Weighted cluster bounds for the t–Jz model on the body-centred cubic lattice at n = 3/5

Spin-½ electrons move on an infinite three-dimensional lattice, and the operators c are projected so that no site is doubly occupied. The bond vectors, in the lattice basis, are (1,0,0), (0,1,0), (0,0,1), (1,1,1). Each site has eight bonds.

  H = Σ_bonds [−t T_ij + Jz(Sᶻ_i Sᶻ_j − (1/4) n_i n_j)],

with T_ij = Σ_σ (c†_iσ c_jσ + h.c.), n_i = n_i↑ + n_i↓ and S_i the spin at i. Here t = 1 and Jz = 2. There are n = 3/5 electrons per site, with any magnetization, and e is the ground-state energy per site. How well do clusters of 2 to 10 sites bound e from below?

Bounds are rounded outwards (lower ones down, upper ones up), and a tiny safety margin can shift even round values. Unless stated otherwise, gaps and percentages come from the printed numbers.

Single bonds. First write H as a sum of two-site operators h.
  4 per cell: h = −T_12 + 2 Sᶻ_1 Sᶻ_2 − 0.5 n_1 n_2. With N = 0 to 2 electrons the lowest levels are 0, −1 and −1.
A bond holds N = 6/5 on average, and the cheapest mixture has N = 1 and 2, with weights 4/5 and 1/5, so e ≥ 4 × [4/5 × (−1) + 1/5 × (−1)] = −4.0000.

Upper bounds come from trial states. Uncorrelated sites, filled at random, have energy −0.72. A Fermi sea with one fixed spin direction on each site (a net spin of 0.22 per site) gives e ≤ −1.7512. Separate rods holding 7/12 of the bonds, in matrix-product states of bond dimension 50, give e ≤ −1.9240. A gap is the distance from a lower bound to −1.9240, relative to the energy −0.72 + 1.9240 = 1.2040 gained over the uncorrelated sites.

Anderson's clusters. Averaging a ground state over the lattice's symmetries keeps its energy and gives equivalent terms equal means. So if a cluster operator h has the same total coefficient, for each type of term, as one cell of H − μ Σ n_i, then e − 0.6μ = ⟨h⟩, which is at least the lowest level λ of h over all sectors of particle number and Sᶻ. Each bound has its own best μ, and a cluster's means refer to a mixture of the lowest states of h with the right density. The table gives the lower bound on e when each total is shared equally, and when the shares are optimized. Sites are named by position, so 100 is the site at (1,0,0).
row | sites | shape | bonds | largest sector | equal weights | optimized | gap | seconds
(a) | 000 001 011 | path | 2 | 6 | −3.7657 | −3.7586 | 152% | <0.1
(b) | 000 001 011 111 | 4-ring | 4 | 12 | −3.4979 | −3.4979 | 131% | <0.1
(c) | 000 001 010 111 | star | 3 | 12 | −3.5324 | −3.4667 | 128% | <0.1
(d) | 000 001 010 011 111 | three 4-rings | 6 | 30 | −3.2333 | −3.2117 | 107% | <0.1
(e) | 000 001 011 101 112 | star | 4 | 30 | −3.3334 | −3.2001 | 106% | <0.1
(f) | 000 001 011 101 111 112 | six 4-rings | 8 | 90 | −3.1001 | −3.0452 | 93% | <0.1
(g) | 000 011 101 110 111 222 | star | 5 | 90 | −3.2187 | −3.0401 | 93% | 0.1
(h) | 000 001 010 011 101 111 112 | eight 4-rings | 10 | 210 | −2.9829 | −2.9567 | 86% | 0.3
(i) | 000 011 101 111 121 211 222 | star | 6 | 210 | −3.1420 | −2.9334 | 84% | 0.2
(j) | 000 001 010 011 100 101 110 111 | twelve 4-rings | 13 | 560 | −2.8885 | −2.8616 | 78% | 0.8
(k) | 000 011 101 110 111 112 121 211 | star | 7 | 560 | −3.0858 | −2.8572 | 78% | 1
(l) | 000 001 002 011 012 101 102 111 112 | 15 4-rings | 15 | 1680 | −2.8581 | −2.8062 | 73% | 3
(m) | 000 011 101 110 111 112 121 211 222 | star | 8 | 1680 | −3.0422 | −2.8001 | 73% | 4
(n) | 000 001 002 011 012 101 102 111 112 113 | 18 4-rings | 17 | 4200 | −2.8364 | −2.7719 | 70% | 9
(o) | 000 001 011 101 110 111 112 121 211 222 | six 4-rings, four dangling sites | 12 | 4200 | −3.0007 | −2.7740 | 71% | 10
With equal weights (i), (k), (m) and (o) each lose to some smaller cluster. Optimized, (l) with 9 sites beats every equal-weight row. At equal size, optimized (c) beats (b), (e) beats (d), (g) beats (f), (i) beats (h), (k) beats (j) and (m) beats (l) despite having fewer bonds.

Number the sites as listed, from 1. Row (a) has bonds 12 23. Its optimized weights, at μ = −3.72, round to
  h = −4(T_12 + T_23)/2 + 8(Sᶻ_1 Sᶻ_2 + Sᶻ_2 Sᶻ_3)/2 − 2(n_1 n_2 + n_2 n_3)/2 + 2.2(n_1 + n_3)/2 + 1.52 n_2.
With 0, 1, 2, … electrons the lowest levels are about 0.00, −1.526, −1.527, −0.28. The proved minimum gives e ≥ −1.5267 − 3.72 × 0.6 = −3.7587. A separate certificate, not shown, has less rounded coefficients, and its own minimum over all particle numbers gives −3.7586.

Row (f) has bonds 12 15 23 24 26 35 45 56. Its optimized weights, at μ = −2.39, round to
  h = −4(T_12 + T_15 + T_23 + T_24 + T_26 + T_35 + T_45 + T_56)/8 + 8(Sᶻ_1 Sᶻ_2 + Sᶻ_1 Sᶻ_5 + Sᶻ_2 Sᶻ_3 + Sᶻ_2 Sᶻ_4 + Sᶻ_2 Sᶻ_6 + Sᶻ_3 Sᶻ_5 + Sᶻ_4 Sᶻ_5 + Sᶻ_5 Sᶻ_6)/8 − 2(n_1 n_2 + n_1 n_5 + n_2 n_3 + n_2 n_4 + n_2 n_6 + n_3 n_5 + n_4 n_5 + n_5 n_6)/8 + 0.56(n_1 + n_3 + n_4 + n_6)/4 + 1.83(n_2 + n_5)/2.
The levels are about 0.00, −0.94, −1.612, −1.46, −1.33, −1.33, −1.610. The proved minimum gives e ≥ −1.6119 − 2.39 × 0.6 = −3.0459. A separate certificate with less rounded coefficients gives −3.0452.

Row (g) has bonds 15 25 35 45 56. Its optimized weights, at μ = −2.4, round to
  h = −4(T_15 + T_25 + T_35 + T_45 + T_56)/5 + 8(Sᶻ_1 Sᶻ_5 + Sᶻ_2 Sᶻ_5 + Sᶻ_3 Sᶻ_5 + Sᶻ_4 Sᶻ_5 + Sᶻ_5 Sᶻ_6)/5 − 2(n_1 n_5 + n_2 n_5 + n_3 n_5 + n_4 n_5 + n_5 n_6)/5 + 2.4 n_5.
The levels are about 0.00, −0.95, −1.600, −1.600, −1.600, −1.600, −1.600. The proved minimum gives e ≥ −1.6001 − 2.4 × 0.6 = −3.0401.

Row (m) has bonds 15 25 35 45 56 57 58 59. In its certificate, at μ = −3, h is the sum over rows of the coefficient times the average of the operators.
operators | equal share | mean at equal shares (uncertified) | optimized coefficient, rounded
T_ij, total −4:
  T_15 | 1/8 | 0.24 | −0.5
  T_25, T_35, T_45, T_56, T_57, T_58, T_59 | 7/8 | 0.24 | −3.5
Sᶻ_i Sᶻ_j, total 8:
  Sᶻ_1 Sᶻ_5 | 1/8 | −0.13 | 1
  Sᶻ_2 Sᶻ_5, Sᶻ_3 Sᶻ_5, Sᶻ_4 Sᶻ_5, Sᶻ_5 Sᶻ_6, Sᶻ_5 Sᶻ_7, Sᶻ_5 Sᶻ_8, Sᶻ_5 Sᶻ_9 | 7/8 | −0.13 | 7
n_i n_j, total −2:
  n_1 n_5 | 1/8 | 0.52 | −0.25
  n_2 n_5, n_3 n_5, n_4 n_5, n_5 n_6, n_5 n_7, n_5 n_8, n_5 n_9 | 7/8 | 0.52 | −1.75
n_i, total 3:
  n_1 | 1/9 | 0.58 | 0
  n_2, n_3, n_4, n_6, n_7, n_8, n_9 | 7/9 | 0.58 | 0
  n_5 | 1/9 | 0.78 | 3
The levels are about 0.00, −0.56, −1.000, −1.000, −1.000, −1.000, −1.000, −1.000, −1.000, −1.000. The proved minimum gives e ≥ −1.0001 − 3 × 0.6 = −2.8001. Equal weights let ⟨n_5⟩ exceed ⟨n_2⟩ by 0.20, and the optimum brings both to about 0.60.

Reweighting (m) gains 0.2421, or 22% of its gap at equal weights. By the unrounded bounds of separate runs, reweighting only n_i gives over 99% of that gain, only T_ij gives under 1%, only n_i n_j gives under 1% and only Sᶻ_i Sᶻ_j gives under 1%. Reweighting all but n_i gives under 1%, all but T_ij gives over 99%, all but n_i n_j gives over 99% and all but Sᶻ_i Sᶻ_j gives over 99%.

The gap 0.8761 of (m) splits among the terms of H by the difference of their uncertified means:
term | coefficient per site | mean in the bound | in the best trial state | part of the gap
T_ij | −4 | 0.20015 | 0.17968 | 0.082
Sᶻ_i Sᶻ_j | 8 | −0.12496 | −0.06040 | 0.516
n_i n_j | −2 | 0.49987 | 0.36108 | 0.278

Result: −2.7719 ≤ e ≤ −1.9240, a gap of 70%. The lower bound comes from row (n), by a separate certificate that is not shown. The best mean-field energy found, −1.7512, is too high by 0.1728 to 1.0207.